The saturation field of the spin-1 Heisenberg J₁–J₂ chain

Each site n ∈ ℤ has a spin Sₙ of length 1 (ħ = 1), and

H = H₀ − h Sᶻ_total, with H₀ = Σₙ [−Sₙ·Sₙ₊₁ + 2 Sₙ·Sₙ₊₂].

Bracket h_sat, the least h at which the polarized state is a ground state.

Bounds are rounded outwards (lower ones down, upper ones up), sometimes with a tiny safety margin. Excesses come from the printed numbers, and the one after “up to” is rounded up.

The polarized state has ⟨H₀⟩ = −1 + 2 × 1 = 1 per site. A magnon (one spin lowered by a step) of momentum k costs h + T(k), with T(k) = −2 − 2 cos k + 4 cos 2k.

With u = cos k, h + T = h + 8u² − 2u − 6. This is h at k = 0 and h + 4 at k = π. Over all k, the largest root in h occurs at cos k = 1/8. Below it a magnon lowers the energy, so h_sat ≥ h₁ = 6.125, where h + T = 8(u − 0.125)².

For each spin let ν = s − Sᶻ and β = S⁺/√(2s). Then, summing the quadratic form over sites, H = const + β†(h + T)β + V, with

V = Σₙ [−νₙνₙ₊₁ + 2 νₙνₙ₊₂ + (h − 2) νₙ(νₙ − 1)/2].

At h = 6.125, with |A|² = A†A, β†(h + T)β = Σₙ [(1/16) |4S⁺ₙ − S⁺ₙ₊₁ + 4S⁺ₙ₊₂|²]. Magnons attract through νₙνₙ₊₁, so h₁ might not suffice.

N magnons that change H₀ by E prove h_sat ≥ −E/N. A site named twice is lowered twice. On Bloch sums of the magnon pairs S₁S₂, S₁S₄, S₁S₆ and S₁S₈ with momentum π, H₀ changes by [[−9, 4, 0, 0], [4, −4, 4, 0], [0, 4, −4, 4], [0, 0, 4, −4]], with lowest level at most −11.9999, so h_sat ≥ 5.9999, not yet above h₁. Each row below limits the span from the first magnon to the last, in sites, which cramps the larger N.

N | greatest span | states | momentum | mean span | h_sat ≥ | above h₁?
2 | 48 | 49 | 0.93π | 13.5 | 6.1158 | no
3 | 24 | 324 | 0.57π | 12.6 | 6.0684 | no
4 | 12 | 430 | 0 | 8.1 | 5.7604 | no
5 | 8 | 378 | 0.39π | 6.1 | 5.0176 | no
6 | 6 | 216 | π | 5.1 | 4.2350 | no

From above, H is the sum of the translates of

K = −(1/2) (S₁·S₂ + S₂·S₃) + 2 S₁·S₃ − h[(1/3) (Sᶻ₁ + Sᶻ₂ + Sᶻ₃)],

whose polarized state lies below all its states with 1, 2, 3 and 4 magnons beyond h ≈ 10.50000, 7.500, 5.000 and 3.750 respectively (no larger number needs more than the highest of these), so h_sat ≤ 10.50001. Longer runs of sites, and added terms that cancel between translates, give these upper bounds:

cluster | equal shares | best terms added | excess over 6.125 | time
S₁S₂S₃ | 10.50001 | 6.50001 | 6.1% | 0.07 s
S₁…S₄ | 6.831 | 6.50001 | 6.1% | 0.1 s
S₁…S₅ | 7.989 | 6.343 | 3.6% | 0.3 s

So 6.125 ≤ h_sat ≤ 6.343, which leaves open an excess of up to 3.6% over h₁. The upper bound comes from the row S₁…S₅, by a separate certificate that is not printed.

With coupling g on Sₙ·Sₙ₊₂:

g | h₁ | reached at | best upper bound on S₁…S₅
0.5 | 0.5 | cos k = 1/2 | 0.5104
1 | 2.25 | cos k = 1/4 | 2.3508
3 | 121/12 | cos k = 1/12 | 10.3394
4 | 14.0625 | cos k = 1/16 | 14.3379
6 | 529/24 ≈ 22.0417 | cos k = 1/24 | 22.3364